Comparing five minima of three electrons on three charges 5/4

Three electrons move in the continuum around fixed charges 5/4, 5/4 and 5/4. In atomic units Ĥ has their kinetic energy and all Coulomb energies, including C/R among the centres. E(R) is the lowest level of the symmetry named:
(a) X(1), X(2) and X(3) lie on a line in that order, with spacing R: ²Σu⁺ (transforming like z) of D∞h
(b) X(1) and X(3) are each a distance R from X(2), at an angle of 90°: ²B₂ of C2v, in the yz plane
(c) X(1) and X(3) are each a distance R from X(2), at an angle of 120°: ²B₂ of C2v, in the yz plane
(d) X(1), X(2) and X(3) form an equilateral triangle of side R: ²A₁′ of D3h
(e) X(1), X(2) and X(3) form an equilateral triangle of side R: ²E′ of D3h
How do their minima over R compare?

Bounds are rounded outwards (lower ones down, upper ones up). Differences between minima and their percentages come from the printed bounds.

At sizes chosen from an uncertified scan of each curve, correlated Gaussians give upper bounds. Lower bounds come from Bazley's projection of the repulsion, or from Temple's inequality weighted by the inverse kinetic energy, with Bazley's bound on the next level of the same symmetry. Near each minimum:

curve | C | enclosures of E at sizes R
(a) | 2·(25/16)/1 + (25/16)/2 = 3.90625 | [−2.46020, −2.45871] at 1.58, [−2.46296, −2.46146] at 1.68, [−2.46016, −2.45874] at 1.79
(b) | 2·(25/16)/1 + (25/16)/1.414 ≈ 4.230 | [−2.41260, −2.40896] at 1.67, [−2.41848, −2.41534] at 1.85, [−2.41259, −2.40968] at 2.04
(c) | 2·(25/16)/1 + (25/16)/1.732 ≈ 4.027 | [−2.44476, −2.44238] at 1.6, [−2.44932, −2.44701] at 1.73, [−2.44512, −2.44283] at 1.88
(d) | 3·(25/16)/1 = 4.6875 | [−1.9807, −1.940] at 1.3, [−2.0253, −1.996] at 1.65, [−1.9943, −1.942] at 2.2, [−1.9870, −1.897] at 2.5
(e) | 3·(25/16)/1 = 4.6875 | [−2.3301, −2.3190] at 1.85, [−2.33854, −2.33096] at 2.18, [−2.32385, −2.31812] at 2.8

Scaling lengths by R turns R²Ĥ into a kinetic energy plus R times a fixed potential, so R²E is concave and lies above its chords. The chords through those sizes bound the minimum, and chords through further ones, which are not listed, show that E is higher in the rest of the range given. Where that range is open at one end or both, bounds without the electrons' repulsion cover what remains. A minimum over less than all R may be only local.

curve | sizes solved | range | R at the minimum | minimum | above (a)
(a) | 11 | R ≤ 7.7 | 1.58 to 1.79 | [−2.4642, −2.46146] | —
(b) | 11 | R ≤ 5.7 | 1.67 to 2.04 | [−2.4224, −2.41534] | [0.03906, 0.04886] (±11%)
(c) | 11 | R ≤ 8 | 1.6 to 1.88 | [−2.4517, −2.44701] | [0.00976, 0.01719] (±28%)
(d) | 9 | R ≤ 8.5 | 1.3 to 2.5 | [−2.051, −1.996] | [0.41046, 0.4682] (±6.6%)
(e) | 13 | R ≤ 5 | 1.85 to 2.8 | [−2.3674, −2.33096] | [0.09406, 0.13324] (±17%)

The minima are ordered (a) < (c) < (b) < (e) < (d). At R = 1.68, (a) is at least 0.00976 below each of the others anywhere in its range. Nothing is proved about other shapes.